H₄³⁺ as an irregular planar cluster: a lower bound from the local energy of a combination of Slater functions

An electron moves around these fixed nuclei, with positions (x, y, z) in bohr:
  1: charge 1 at (1.6, 0, 0)
  2: charge 1 at (0.3, 0.5, 0)
  3: charge 1 at (−0.5, −0.8, 0)
  4: charge 1 at (−1.4, 0.3, 0)
E is the ground-state energy. In atomic units, without the constant repulsion between the nuclei, H = −∇²/2 + V, where V is the sum over the nuclei of −(charge)/(distance from the nucleus). Write Δ for ∇².
A variational calculation with many Gaussians gives E ≈ −2.5345 (computed). The task is to prove a lower bound without a basis set.

Terms that are alike share a coefficient, and are written as sums:
  Σ is over all the nuclei
  Σ_A is over nucleus 1
  Σ_B is over nucleus 2
  Σ_D is over nucleus 4
  Σ_K is over the pair (1, 2), 1.4 apart
  Σ_L is over the pair (3, 4), 1.4 apart
  Σ_M is over the pair (2, 3), 1.5 apart
  Σ_N is over the pair (2, 4), 1.7 apart
Inside a sum, a is the electron's distance from the first nucleus and b from the second. So |∇a| = 1 and Δa = 2/a, and c = ∇a·∇b is the cosine of the angle between the directions to the two nuclei. Also r² = x² + y² + z².

For a positive function P, which may have cusps but no kink across a surface, the local energy of φ = P is
  W = Hφ/φ = V − ΔP/(2P).
For any state ψ, integration by parts gives ⟨ψ|H − W|ψ⟩ = ∫|∇ψ − ψ∇φ/φ|²/2 ≥ 0, so E ≥ inf W (Barta's inequality). If P is a linear combination of fixed functions, W ≥ a given bound is one linear constraint on the coefficients for each point, so the best bound comes from linear programs, and needs no integrals. Only a few constraints are active. Adding a multiple of f to P changes W at the rate ((V − W)f − Δf/2)/P. The sum of these rates, weighted by the active constraints' Lagrange multipliers, is the rate at which the best bound starts to change, so it gives the coefficient's sign. The exception is an f that outgrows P far away, as a negative coefficient would then make P negative. Limits are for ε → 0⁺. Where W diverges, the constraint is that its leading coefficient is not negative, and the rates are those of that coefficient. The rates use the printed coefficients. Multipliers and optimized values are only computed. The multipliers add up to 1, apart from those where W diverges, and negligible ones are left out. “Proved” means that P > 0 and W ≥ the bound were verified for all configurations by interval arithmetic on boxes, with 1/r as a coordinate far away, and with each pole bounded through its coefficient. Proved bounds are rounded down, and the gaps and their percentages come from the bounds and E as printed.

Far away, W tends to −k²/2 if P falls off as exp(−kr), so the bound can only approach E if k ≤ √(−2E) ≈ 2.25. Start with equal orbitals on all the nuclei, P = Σ(exp(−2.1a)). At a nucleus, W has a pole with coefficient 2.1/P minus the charge. For one nucleus of each kind:
  nucleus 1: P ≈ 1.064, coefficient 0.974
  nucleus 2: P ≈ 1.122, coefficient 0.872
  nucleus 3: P ≈ 1.100, coefficient 0.909
  nucleus 4: P ≈ 1.080, coefficient 0.944
No pole is negative, and E ≥ −3.72 is proved, which leaves a gap of 1.2 to the computed E. W is lowest at (−0.4, 0.1, 0), 0.81 from nucleus 2, which is constraint (1).

Each new term comes from a scan of simple ones, with exponents and constants sized from the variational calculation. Every candidate in turn is added, with all the coefficients roughly optimized, and is set aside if that fails or makes them very large. One of the rest is picked by how close its bound comes to the computed E, with a penalty for a long formula. The other candidates shown are sampled afterwards, favouring those that gain, but leaving out any that beat it or nearly tie. Pairs of the candidates shown are tried too, though some may be skipped. A pair is kept only if it looks clearly better than those tried that include the term picked and have no tiny coefficient. The search also tries dropping a term that it added earlier. These tries are reported only when they are adopted.

Round 1. About 160 candidates are tried for a term βf, including these:
  f = Σ_M(ab exp(−1.5a − 1.5b)), Δf = Σ_M((2a/b + 2b/a − 6a − 6b + 2c + 4.5ab − 3ac − 3bc + 4.5abc) exp(−1.5a − 1.5b)).
  f = Σ_M((a + b) exp(−1.05a − 1.05b)), Δf = Σ_M((2/a − 2.1(a + b)/a + 2/b − 2.1(a + b)/b − 4.2(1 + c) + 2.205(1 + c)(a + b)) exp(−1.05a − 1.05b)). It outgrows P far away, so β ≥ 0.
  f = Σ_D(a² exp(−2.1a)), Δf = Σ_D((6 − 12.6a + 4.41a²) exp(−2.1a)). It outgrows P far away, so β ≥ 0.
  f = Σ_B(exp(−2.1a)/(1 + a)), Δf = Σ_B((−4.2/(a(1 + a)) + 4.41/(1 + a) − 2/(a(1 + a)²) + 4.2/(1 + a)² + 2/(1 + a)³) exp(−2.1a)).
With all the coefficients optimized again:
  f | rate at (1) | best β | bound
  Σ_M(ab exp(−1.5a − 1.5b)) | 0.24 | 4.0 | −3.13
  Σ_M((a + b) exp(−1.05a − 1.05b)) | 0.62 | 3.3 | −3.15
  Σ_D(a² exp(−2.1a)) | 0.25 | 1.4 | −3.51
  Σ_B(exp(−2.1a)/(1 + a)) | −0.11 | −0.47 | −3.65
Keep Σ_M(ab exp(−1.5a − 1.5b)), so that P = Σ(exp(−2.1a)) + β Σ_M(ab exp(−1.5a − 1.5b)).
With β = 4, E ≥ −3.13 is proved, which leaves a gap of 0.60.
At the optimum, the active constraints are:
  (1) (−0.7, −0.1, 0), 0.73 from nucleus 3: multiplier 0.55
  (2) (0.09, 0.17, 0), 0.39 from nucleus 2: multiplier 0.45

Round 2. About 160 candidates are tried for a term γf, including these:
  f = Σ_L((b² − a²) exp(−3b)), Δf = Σ_L((6a²/b − 18b − 9a² + 12ac + 9b²) exp(−3b)).
  f = Σ_M((b² − a²) exp(−3b)), Δf = Σ_M((6a²/b − 18b − 9a² + 12ac + 9b²) exp(−3b)).
  f = z² exp(−3√(1 + r²)), Δf = (2 + 9r²z²/(1 + r²) + 3r²z²/((1 + r²)√(1 + r²)) − 21z²/√(1 + r²)) exp(−3√(1 + r²)).
  f = exp(−3√(3 + r²)), Δf = (9r²/(3 + r²) + 3r²/((3 + r²)√(3 + r²)) − 9/√(3 + r²)) exp(−3√(3 + r²)).
With all the coefficients optimized again:
  f | rates at (1), (2) | weighted sum | best γ | bound
  Σ_L((b² − a²) exp(−3b)) | 1.0, 0.029 | 0.56 | 0.18 | −3.10
  Σ_M((b² − a²) exp(−3b)) | 1.2, 0.22 | 0.76 | 0.092 | −3.08
  z² exp(−3√(1 + r²)) | −0.037, −0.059 | −0.047 | −2.5 | −3.03
  exp(−3√(3 + r²)) | 0.0046, 0.0059 | 0.0052 | 48 | −3.06
Keep z² exp(−3√(1 + r²)), so that P = Σ(exp(−2.1a)) + β Σ_M(ab exp(−1.5a − 1.5b)) + γz² exp(−3√(1 + r²)).
With γ = −2.5 and β = 4.4, E ≥ −3.04 is proved, which leaves a gap of 0.51.
At the optimum, the active constraints are:
  (1) (−0.8, −0.1, 0), 0.72 from nucleus 4: multiplier 0.55
  (2) (0.14, 0.21, 0), 0.33 from nucleus 2: multiplier 0.26
  (3) (0.2, 0.2, 1.9), 1.9 from nucleus 2: multiplier 0.19

Round 3. About 160 candidates are tried for a term δf, including these:
  f = Σ_M(exp(−1.68a − 0.42b)), Δf = Σ_M((−3.36/a − 0.84/b + 0.1764(17 + 8c)) exp(−1.68a − 0.42b)).
  f = Σ_K(a exp(−2.1b)), Δf = Σ_K((2/a − 4.2a/b + 4.41a − 4.2c) exp(−2.1b)). It outgrows P far away, so δ ≥ 0.
  f = exp(−2.1√(3 + r²)), Δf = (4.41r²/(3 + r²) + 2.1r²/((3 + r²)√(3 + r²)) − 6.3/√(3 + r²)) exp(−2.1√(3 + r²)).
  f = Σ_A(exp(−3a)), Δf = Σ_A((9 − 6/a) exp(−3a)).
  f = z² exp(−2.1√(3 + r²))/(3 + r²), Δf = (2/(3 + r²) − 14.7z²/((3 + r²)√(3 + r²)) − 14z²/(3 + r²)² + 4.41r²z²/(3 + r²)² + 10.5r²z²/((3 + r²)²√(3 + r²)) + 8r²z²/(3 + r²)³) exp(−2.1√(3 + r²)).
  f = Σ_M(exp(−3a − 3b)), Δf = Σ_M((−6/a − 6/b + 18 + 18c) exp(−3a − 3b)).
With all the coefficients optimized again:
  f | rates at (1), (2), (3) | weighted sum | best δ | bound
  Σ_M(exp(−1.68a − 0.42b)) | −0.054, 1.0, 0.068 | 0.24 | 0.048 | −3.02
  Σ_K(a exp(−2.1b)) | −0.20, 1.8, 0.45 | 0.44 | 0.022 | −3.02
  exp(−2.1√(3 + r²)) | 0.0069, −0.012, 0.073 | 0.015 | 17 | −2.97
  Σ_A(exp(−3a)) | −0.0044, −0.066, −0.027 | −0.025 | −0.49 | −3.02
  z² exp(−2.1√(3 + r²))/(3 + r²) | −0.0070, −0.0098, 0.085 | 0.0098 | 5.4 | −3.01
  Σ_M(exp(−3a − 3b)) | −0.0091, 0.11, −0.00067 | 0.023 | 5.7 | −2.99
Keep exp(−2.1√(3 + r²)), so that P = Σ(exp(−2.1a)) + β Σ_M(ab exp(−1.5a − 1.5b)) + γz² exp(−3√(1 + r²)) + δ exp(−2.1√(3 + r²)).
With δ = 20, γ = −7 and β = 2.5, E ≥ −2.99 is proved, which leaves a gap of 0.46.

Round 4. So far k = 2.1. Try other values in P = Σ(exp(−ka)) + β Σ_M(ab exp(−1.5a − 1.5b)) + γz² exp(−3√(1 + r²)) + δ exp(−k√(3 + r²)), optimizing the coefficients for each:
  k = 1.6: −3.06
  k = 1.8: −3.00
  k = 1.9: −2.98
  k = 2.1: −2.97
  k = 2.2: −2.98
So k stays at 2.1.

Round 5. About 160 candidates are tried for a term ηf, including these:
  f = Σ_N(exp(−1.05a − 2.1b)), Δf = Σ_N((−2.1/a − 4.2/b + 1.1025(5 + 4c)) exp(−1.05a − 2.1b)).
  f = x² exp(−3√(3 + r²)), Δf = (2 + 9r²x²/(3 + r²) + 3r²x²/((3 + r²)√(3 + r²)) − 21x²/√(3 + r²)) exp(−3√(3 + r²)).
  f = exp(−2.1√(1 + r²)), Δf = (4.41r²/(1 + r²) + 2.1r²/((1 + r²)√(1 + r²)) − 6.3/√(1 + r²)) exp(−2.1√(1 + r²)).
  f = Σ_K((a − b) exp(−2.1a)), Δf = Σ_K((2/a − 4.2(a − b)/a − 2/b + 4.2(c − 1) + 4.41(a − b)) exp(−2.1a)).
  f = Σ_M(a² exp(−2.1b)), Δf = Σ_M((6 − 4.2a²/b + 4.41a² − 8.4ac) exp(−2.1b)). It outgrows P far away, so η ≥ 0.
  f = x² exp(−3√(1 + r²)), Δf = (2 + 9r²x²/(1 + r²) + 3r²x²/((1 + r²)√(1 + r²)) − 21x²/√(1 + r²)) exp(−3√(1 + r²)).
  f = z² exp(−3√(3 + r²)), Δf = (2 + 9r²z²/(3 + r²) + 3r²z²/((3 + r²)√(3 + r²)) − 21z²/√(3 + r²)) exp(−3√(3 + r²)).
With all the coefficients optimized again:
  f | best η | bound
  Σ_N(exp(−1.05a − 2.1b)) | 0.55 | −2.96
  x² exp(−3√(3 + r²)) | 83 | −2.88
  exp(−2.1√(1 + r²)) | −2.2 | −2.97
  Σ_K((a − b) exp(−2.1a)) | no gain (meaning under about 1% of what is left to gain)
  Σ_M(a² exp(−2.1b)) | no gain
  x² exp(−3√(1 + r²)) | 9.1 | −2.86
  z² exp(−3√(3 + r²)) | no gain
Keep x² exp(−3√(1 + r²)), so that P = Σ(exp(−2.1a)) + β Σ_M(ab exp(−1.5a − 1.5b)) + γz² exp(−3√(1 + r²)) + δ exp(−2.1√(3 + r²)) + ηx² exp(−3√(1 + r²)).
With η = 9, δ = 44, γ = −6 and β = −2.3, E ≥ −2.86 is proved, which leaves a gap of 0.33.
At the optimum, the active constraints are:
  (1) (−1.14, −0.15, 0), 0.52 from nucleus 4: multiplier 0.55
  (2) (0.04, 0.3, 0.17), 0.37 from nucleus 2: multiplier 0.25
  (3) (−0.02, 0.03, 0.65), 0.86 from nucleus 2: multiplier 0.2

Round 6. About 160 candidates are tried for a term ζf, including these:
  f = Σ_B(a² exp(−2.1a)), Δf = Σ_B((6 − 12.6a + 4.41a²) exp(−2.1a)). It outgrows P far away, so ζ ≥ 0.
  f = Σ_M(exp(−1.05a − 1.05b)), Δf = Σ_M((−2.1/a − 2.1/b + 2.205(1 + c)) exp(−1.05a − 1.05b)).
  f = Σ_D(a² exp(−3a)), Δf = Σ_D((6 − 18a + 9a²) exp(−3a)).
  f = Σ_N(exp(−2.1a − 1.05b)), Δf = Σ_N((−4.2/a − 2.1/b + 1.1025(5 + 4c)) exp(−2.1a − 1.05b)).
  f = Σ_D(a exp(−3a)), Δf = Σ_D((2/a − 12 + 9a) exp(−3a)).
  f = Σ_D(a² exp(−6a)), Δf = Σ_D((6 − 36a + 36a²) exp(−6a)).
With all the coefficients optimized again:
  f | rates at (1), (2), (3) | weighted sum | best ζ | bound
  Σ_B(a² exp(−2.1a)) | −0.047, −0.36, 0.081 | −0.10 | no gain
  Σ_M(exp(−1.05a − 1.05b)) | −0.054, 0.16, 0.089 | 0.028 | 2.5 | −2.79
  Σ_D(a² exp(−3a)) | 0.028, −0.029, −0.0071 | 0.0067 | no gain
  Σ_N(exp(−2.1a − 1.05b)) | −0.0065, 0.20, −0.0063 | 0.045 | 0.27 | −2.85
  Σ_D(a exp(−3a)) | 0.21, −0.033, −0.020 | 0.10 | 0.10 | −2.85
  Σ_D(a² exp(−6a)) | 0.046, −0.0020, −0.0017 | 0.024 | 0.39 | −2.85
Keep Σ_M(exp(−1.05a − 1.05b)), so that P = Σ(exp(−2.1a)) + β Σ_M(ab exp(−1.5a − 1.5b)) + γz² exp(−3√(1 + r²)) + δ exp(−2.1√(3 + r²)) + ηx² exp(−3√(1 + r²)) + ζ Σ_M(exp(−1.05a − 1.05b)).
With ζ = 2.5, η = 10, δ = 6, γ = −1 and β = 4, E ≥ −2.8 is proved, which leaves a gap of 0.27.

So far, P = Σ(exp(−2.1a)) + 4 Σ_M(ab exp(−1.5a − 1.5b)) − z² exp(−3√(1 + r²)) + 6 exp(−2.1√(3 + r²)) + 10x² exp(−3√(1 + r²)) + 2.5 Σ_M(exp(−1.05a − 1.05b))
gives E ≥ −2.8. The gap is 10% of the binding energy, −E.

The search went further. Those steps are left out, as each gained little or was not proved, but they did lead to a better bound. The best one proved is E ≥ −2.77, which leaves a gap of 0.24, and comes from
  P = Σ(exp(−2.1a)) + 4.2 Σ_M(ab exp(−1.5a − 1.5b)) − 0.7z² exp(−3√(1 + r²)) + 7 exp(−2.1√(3 + r²)) + 12x² exp(−3√(1 + r²)) + 2.4 Σ_M(exp(−1.05a − 1.05b)) + 0.9y exp(−2.1√(1 + r²))/(1 + r²).